Torsional levels of iodoacetaldehyde

Let φ be the I–C–C–O dihedral angle of iodoacetaldehyde (SMILES O=CCI). In cm⁻¹, on 2π-periodic functions,

H = −(d/dφ)F(d/dφ) + V, F = 2.29 + 0.74 cos φ + 0.64 cos 2φ + 0.21 cos 3φ + 0.07 cos 4φ,
V = 524 + 305 cos φ + 126 cos 2φ − 329 cos 3φ − 58 cos 4φ + 14 cos 5φ + 7 cos 6φ.

V was fitted to MP2/def2-TZVPP energies along a relaxed scan (rms error 2 cm⁻¹), and F to the inverse reduced moment of inertia; the rounded numbers define H. Let E₀ < E₁ < … be the levels whose states are even in φ. Bound the ground level E₀ and the spacings above it, and find what they prove about the shape of iodoacetaldehyde. All claims are about this model, not about experiment.

Bounds, including derived ones, the tabulated min U and any figure marked "at least" or "at most", are rounded outwards (lower ones down, upper ones up). Percentages come from the printed numbers.

Between 0° and 180°, V peaks at 51° (1036.5) and 180° (609.0). The well at 0° has V = 589.000 and V″ = 2478.00, so its harmonic quantum is √(2·3.95000·2478.00) = 139.915 and its harmonic ground level 658.958. The well at 116° has V = 0.608 and V″ = 3161.81, so its harmonic quantum is √(2·1.75965·3161.81) = 105.486 and its harmonic ground level 53.351.

For any S(φ), Barta's inequality with exp S gives E₀ ≥ min U, where U = V − (FS′)′ − FS′². A cosine series S makes U a polynomial in cos φ, whose minimum is checked by Sturm's theorem.

S = −10.5 cos φ − 5.9 cos 2φ gives U ≈ 225.6 − 57.0 cos φ + 124.8 cos 2φ − 91.4 cos 3φ + 123.7 cos 4φ + 72.8 cos 5φ + 41.7 cos 6φ + 11.6 cos 7φ + 2.4 cos 8φ, with the minima 36.8 at 36° and 34.0 at 117°.

S = −8.371 cos φ − 5.262 cos 2φ + 1.424 cos 3φ gives a U with the minima 523 at 0°, 51.38 at 108° and 51.37 at 123°.

S = −10.5644 cos φ − 6.763 cos 2φ + 0.816 cos 3φ − 0.197 cos 4φ gives a U with the minima 51.709 at 37°, 51.600 at 109° and 51.599 at 124°.

cosines in S | best min U found | distance to the upper bound 52.487466, relative to the zero-point energy 51.9 | time
1 | 0.6 | 100% | 60 ms
2 | 34.0 | 36% | 100 ms
3 | 51.3 | 2.3% | 100 ms
4 | 51.59 | 1.7% | 200 ms
6 | 52.410 | 0.15% | 400 ms
8 | 52.475 | 0.024% | 500 ms
12 | 52.48660 | 0.0017% | 1.5 s

Excited levels need another argument. Keep cos mφ for m ≤ M. Within the omitted waves H ≥ 1.71m², and only the first 6 of them couple back, so a finite matrix bounds every level from below. That floor passes E₈ only from m ≈ √(654.5/1.71) = 19.6. The upper ends are Ritz values, and the results after this table use M = 40. Rows that would repeat the one above are left out.

M | E₀ | E₈ | time
12 | [51.6, 53.0] | [494, 815] | 10 ms
16 | [52.434, 52.514] | [605, 674] | 20 ms
20 | [52.48736, 52.48764] | [651.5, 654.5] | 20 ms
24 | [52.487463, 52.487468] | [654.494388, 654.494389] | 20 ms
28 | [52.487465, 52.487466] | [654.494388, 654.494389] | 30 ms

In this table Barta's bound with 4 cosines is passed at M = 12. The lowest harmonic level, 53.351, is too high by at least 0.86.

With E₁ in [153.8750, 153.8751], the spacing E₁ − E₀ is 101.38 to 101.39. The same truncation works in the other sector, where the bounds are subtracted before rounding. Among sin mφ, the lowest level is at most 9×10⁻⁹ above E₀. E₀ is about 556.5 below the lowest peak, at 180°.

Which levels belong to the well at 0°? A Ritz vector's residual, over the certified distance to the neighbouring levels, bounds the error in any probability (Davis–Kahan), here by 2×10⁻⁵. The weights from 0° to 51°, with its symmetric images, are:

level | energy | weight
E₀ | [52.487465, 52.487466] | ≤ 0.001
E₁ | [153.8750, 153.8751] | ≤ 0.001
E₂ | [250.9328, 250.9329] | ≤ 0.001
E₅ | [510.7176, 510.7177] | ≤ 0.001
E₆ | [578.6410, 578.6411] | ≤ 0.001
E₇ | [633.0344, 633.0345] | ≤ 0.001
E₈ | [654.494388, 654.494389] | ≥ 0.999

The omitted levels, E₃ to E₄, have weights of at most 0.001. So E₈ is the first of these levels to lie mostly in that range, and it is below the well's rim, 1036.5. That conformer of iodoacetaldehyde is 602.00 to 602.01 cm⁻¹ above the ground level. Against the well at 116°, the minima alone would say 588.39, and the harmonic levels 605.61.

Gaps and ratios use the printed bounds unless stated. Intermediate decimals and uncertified values are each rounded from full precision, but the harmonic levels and the differences between wells use the printed ones.